Bounds on the magnetization curve of the spin-1/2 Heisenberg antiferromagnet on a modulated diamond lattice, J = (1, 1/2, 3/4)

Spins 1/2 sit on an infinite diamond lattice with a periodic pattern of couplings. Its 3D cell has four sites (A1, A2, B1, B2), and A2(0,1,0) is A2 shifted by (0,1,0) cells. Each cell's eight bonds form three symmetry classes:
class 1, J₁ = 1: A1–A2, A1–A2(0,1,0) (making chains)
class 2, J₂ = 1/2: B1–B2, B1–B2(0,1,0) (making chains)
class 3, J₃ = 3/4: A1–B1, A1–B1(−1,0,0), A2–B2(0,0,−1), A2–B2(−1,0,−1) (making chains)
H = Σ J Sᵢ·Sⱼ − h Σ Sᶻᵢ counts each bond once, with ħ = 1. Bound the ground-state energy per site e at every h ≥ 0, and the field h* at which all spins become polarized.

Decimal bounds and ranges are rounded outwards (lower ends down, upper ends up). Gaps come from the rounded bounds.

Let c₁, c₂, c₃ be the mean of ⟨S·S⟩ over each class, and m that of ⟨Sᶻ⟩, which by site letter is m = (1/2)m(A) + (1/2)m(B). Then e = (1/2)c₁ + (1/4)c₂ + (3/4)c₃ − hm. A piece with total spin T has Tᶻ ≤ T, so any rising line under its levels, plotted against T, is an operator inequality in Tᶻ. Averaged over the piece's symmetry copies, it holds for these means in any state. S₁, S₂, … are a piece's spins as listed, and a sum of spins shares its letter with its quantum number.

The bond A1–A2 has levels −3/4, 1/4 at T = 0, 1, so c₁ ≥ max[−3/4, 2m(A) − 3/4].
The bond B1–B2 likewise gives c₂ ≥ max[−3/4, 2m(B) − 3/4].
The bond A1–B1 likewise gives c₃ ≥ max[−3/4, m(A) + m(B) − 3/4].
(a) On the four-arm star {A1, A2, B1, A2(0,1,0), B1(−1,0,0)}, K = S₂+S₃+S₄+S₅ and T = S₁+K give S₁·K = (1/2)T(T+1) − (1/2)K(K+1) − 3/8. Its lowest level for each T is −1, −3/2, 1 at T = 1/2, 3/2, 5/2, and Tᶻ averages to 3m(A) + 2m(B). So
  2c₁ + 2c₃ ≥ max[−3/2, (15/2)m(A) + 5m(B) − 21/4].
(b) The four-arm star {B1, A1, B2, A1(1,0,0), B2(0,1,0)} has the levels of (a), and Tᶻ averages to 2m(A) + 3m(B). So
  2c₂ + 2c₃ ≥ max[−3/2, 5m(A) + (15/2)m(B) − 21/4].
(c) On the two-arm star {A1, B1, B1(−1,0,0)}, K = S₂+S₃ and T = S₁+K give S₁·K = (1/2)T(T+1) − (1/2)K(K+1) − 3/8. Its lowest level for each T is −1, 1/2 at T = 1/2, 3/2, and Tᶻ averages to m(A) + 2m(B). So
  2c₃ ≥ max[−1, (3/2)m(A) + 3m(B) − 7/4].

Minimizing e under these, with c₁ ≤ 1/4, c₂ ≤ 1/4, c₃ ≤ 1/4, |m(A)| ≤ 1/2 and |m(B)| ≤ 1/2, gives a broken line:
h | optimal c₁, c₂, c₃ | optimal m(A), m(B) | e ≥
0 to 2 | −3/8, −3/8, −3/8 | 3/16, 3/16 | −9/16 − (3/16)h
2 to 19/6 | −13/28, −3/28, −2/7 | 1/7, 9/28 | −53/112 − (13/56)h
above 19/6 | 1/4, 1/4, 1/4 | 1/2, 1/2 | 3/8 − (1/2)h
As e is concave in h, and its slope is at least −1/2, only the corners need proof, each by a positive combination of the inequalities:
  h = 0: e = (1/2)(c₁ + c₃) + (1/4)(c₂ + c₃) ≥ −3/8 − 3/16 = −9/16
  h = 2: e = (1/4)(c₁ − 2m(A)) + (1/4)(c₂ − 2m(B)) + (1/2)(c₃ − m(A) − m(B)) + (1/4)(c₁ + c₃) ≥ −3/16 − 3/16 − 3/8 − 3/16 = −15/16
  h = 19/6: e = (1/2)(c₁ − 2m(A)) + (1/4)(c₂ − 2m(B)) + (1/12)(c₃ − m(A) − m(B)) + (1/6)(4c₃ − 3m(A) − 6m(B)) ≥ −3/8 − 3/16 − 1/16 − 7/12 = −29/24

Trial states give upper bounds. In the cone state the spins have azimuth 0° at A1, 180° at A2, 180° at B1, 0° at B2 in every cell, and one polar angle θ. So e ≤ −(3/8) sin²θ + (3/8) cos²θ − (1/2)h cos θ, which is least at cos θ = (1/3)h, up to 1.
State 1 has A1 and B2 down and the rest up: c₁ = −1/4, c₂ = −1/4, c₃ = −1/4 and m = 0, so e ≤ −3/8.
State 2 has all spins up: c₁ = 1/4, c₂ = 1/4, c₃ = 1/4 and m = 1/2, so e ≤ 3/8 − (1/2)h.

The pieces are added one at a time below. Gaps are relative to 0.375, the size of the trial energy at h = 0. The last column is what the inequalities allow once e is at most the trial energy, before that is rounded.
h | e ≥ from bonds | with (a) | with (b) | with (c) | e ≤ | gap | m over its saturated value
0 | −1.125 | −0.750 | −0.563 | −0.563 | −0.375 (state 1) | 50% | ≤ 0.53
0.5 | −1.125 | −0.750 | −0.657 | −0.657 | −0.395 (cone) | 70% | ≤ 0.61
1 | −1.125 | −0.813 | −0.750 | −0.750 | −0.458 (cone) | 78% | ≤ 0.70
1.5 | −1.125 | −0.875 | −0.844 | −0.844 | −0.562 (cone) | 75% | ≤ 0.78
2 | −1.125 | −0.938 | −0.938 | −0.938 | −0.708 (cone) | 61% | 0.14 to 0.86
2.5 | −1.125 | −1.084 | −1.084 | −1.054 | −0.895 (cone) | 42% | 0.26 to 0.94
3 | −1.250 | −1.230 | −1.230 | −1.170 | −1.125 (state 2) | 12% | 0.37 to 1.00

Above h = 19/6 the lower bound equals the polarized state's energy, so h* ≤ 19/6. The cone is lower than that state up to h = 3. Small tilts εu, with u = −2, 2, 1, −1 on A1, A2, B1, B2, do better. As Σ(uᵢ − uⱼ)² is 32, 8 and 36 by class, they change a cell's energy by ε²/2 times hΣSᵢuᵢ² − ΣJSᵢSⱼ(uᵢ − uⱼ)² = 5h − 63/4, which is negative for h < 63/20. So 3.150 ≤ h* ≤ 3.167.